Closed-form bounds for a C₂₄H₁₆ hydrocarbon with five hexagons in the Hubbard model

The molecule is C₂₄H₁₆, with the SMILES C=C1C2=CC=CC(C3=CC=CC=C3)=C2C2=CC=CC3=C2C1=CC=C3. Its 24 carbons, numbered in that order, have one π orbital each, and the 28 bonds are 1–2–…–13, 14–15–…–24, 2–21, 3–14, 7–14, 8–13, 15–20 and 19–24. The Hamiltonian is H = −t Σ hᵢⱼ + U Σ nᵢ↑nᵢ↓, where hᵢⱼ = Σσ (c†ᵢσ cⱼσ + h.c.) hops along a bond. Here t = 1 and U = 6, so energies are in units of t.

We bracket E₀, the lowest energy of this finite lattice model with 24 π electrons, from the bond graph and its spectrum. Working figures are rounded, while bounds come from interval arithmetic.

Bounds are rounded outwards (lower ones down, upper ones up), and working figures to the nearest. Gaps and percentages come from the printed bounds, and a percentage after “at least” is rounded down.

The graph is bipartite, with the 12 atoms 1, 3, 5, 7, 9, 11, 13, 15, 17, 19, 21 and 23 on one sublattice and 12 on the other, so by Lieb's theorem the ground state has spin 0. Its adjacency matrix A has no zero eigenvalues, and the eigenvalues are ±x, where y = x² solves y¹² − 28y¹¹ + 337y¹⁰ − … + 144 = 0. So x = 2.5791, 2.2390, 1.9918, 1.8145, 1.5524, 1.3710, 1.1085, 1 (three times), 0.6427 and 0.3792. Dropping the repulsion gives E₀ ≥ −2Σx ≥ −33.357.

At half filling the repulsion equals 3Σ(nᵢ − 1)². Shared equally among each atom's bonds, it leaves 28 dimers, whose lowest states are singlets at w/2 − √(w²/4 + 4), with w the mean of 6/degree over the two ends.

degrees | bonds | w | energy ≥
1 and 3 | 1 | 4 | −0.8285
2 and 2 | 10 | 3 | −1.0000
2 and 3 | 8 | 5/2 | −1.1085
3 and 3 | 9 | 2 | −1.2361

These add up to −30.8214. Give each atom all of its repulsion and half of each hop. Its d neighbours act as one orbital with hopping √d/2, so that star's lowest energy is 1.5 − √(2.25 + d). With one of degree 1, 14 of degree 2 and nine of degree 3, E₀ ≥ −0.3028 − 14×0.5616 − 9×0.7913 = −15.2869.

Langer and Mattis's bound splits H − 36 by spin, into two copies of Tσ + 1.5Σsᵢ(nᵢσ − ½), where Tσ is one spin's hopping and sᵢ = 2nᵢ,−σ − 1 = ±1 is conserved. With s the diagonal matrix of those signs, each is at least −½tr√(A² + 2.25 − 1.5(As + sA)). Changing sign on one sublattice reverses only the last term, so by concavity it can be dropped:
E₀ ≥ 36 − tr√(A² + 2.25) ≈ 36 − 2(2.9836 + 2.6950 + 2.4934 + 2.3542 + 2.1587 + 2.0322 + 1.8651 + 3×1.8028 + 1.6319 + 1.5472) = −14.3394, and the certified bound is E₀ ≥ −14.340.

For upper bounds, let the two spins fill the negative levels of −A with opposite staggered potentials ±Δ. At Δ = 2.6, with ω = √(x² + Δ²), each eigenvalue ±x contributes −x²/ω to the hopping energy and Δ/ω to the total staggered moment.

x | eigenvalues | ω | x²/ω | Δ/ω
2.5791 | 2 | 3.662 | 1.816 | 0.710
2.2390 | 2 | 3.431 | 1.461 | 0.758
1.9918 | 2 | 3.275 | 1.211 | 0.794
1.8145 | 2 | 3.171 | 1.038 | 0.820
1.5524 | 2 | 3.028 | 0.796 | 0.859
1.3710 | 2 | 2.939 | 0.640 | 0.885
1.1085 | 2 | 2.826 | 0.435 | 0.920
1.0000 | 6 | 2.786 | 0.359 | 0.933
0.6427 | 2 | 2.678 | 0.154 | 0.971
0.3792 | 2 | 2.628 | 0.055 | 0.989

The hopping energy is −17.366, and the moment per atom is m = 0.8754. Each atom's double occupancy is (1 − mᵢ²)/4, and uneven moments only lower the total, so this spin-density wave's repulsion is at most 36(1 − m²) ≈ 8.412, and E₀ ≤ −8.954. A self-consistent unrestricted determinant reaches −8.978, with |n↑ − n↓| = 0.95 (1), 0.89 (4, 5, 6, 9, 10, 11, 12, 13, 16, 17, 18, 22, 23, 24), 0.85 (7, 14, 20) and 0.84 (2, 3, 8, 15, 19, 21) on the atoms in brackets.

A product of singlets puts the six-electron ground state on the hexagons {3, 4, 5, 6, 7, 14}, {8, 9, 10, 11, 12, 13} and {15, 16, 17, 18, 19, 20} (at most −2.6485 each) and the two-electron one on 1–2, 21–22 and 23–24 (3 − √13 = −0.6056 each). The other seven bonds average to zero, so E₀ ≤ −9.762.

With the product of singlets, −14.340 ≤ E₀ ≤ −9.762, a gap of 47% of that state's binding energy from separate atoms. A matrix-product state of bond dimension 200 reaches −11.401, so at least 35% of that gap is on the upper side. Redoing the closed-form constructions at other U, with Δ retuned (to 0, the free determinant, for U ≤ 2), gives:

U | E₀ ≥ | ≤ spin-density wave | ≤ product of singlets | gap to the best of these
0.5 | −30.533 | −30.356 | −27.122 | 0.58%
1 | −28.044 | −27.356 | −24.487 | 2.5%
2 | −23.919 | −21.356 | −19.936 | 12%
4 | −18.113 | −12.840 | −13.491 | 34%
8 | −11.754 | −6.834 | −7.560 | 55%
16 | −6.626 | −3.478 | −3.919 | 69%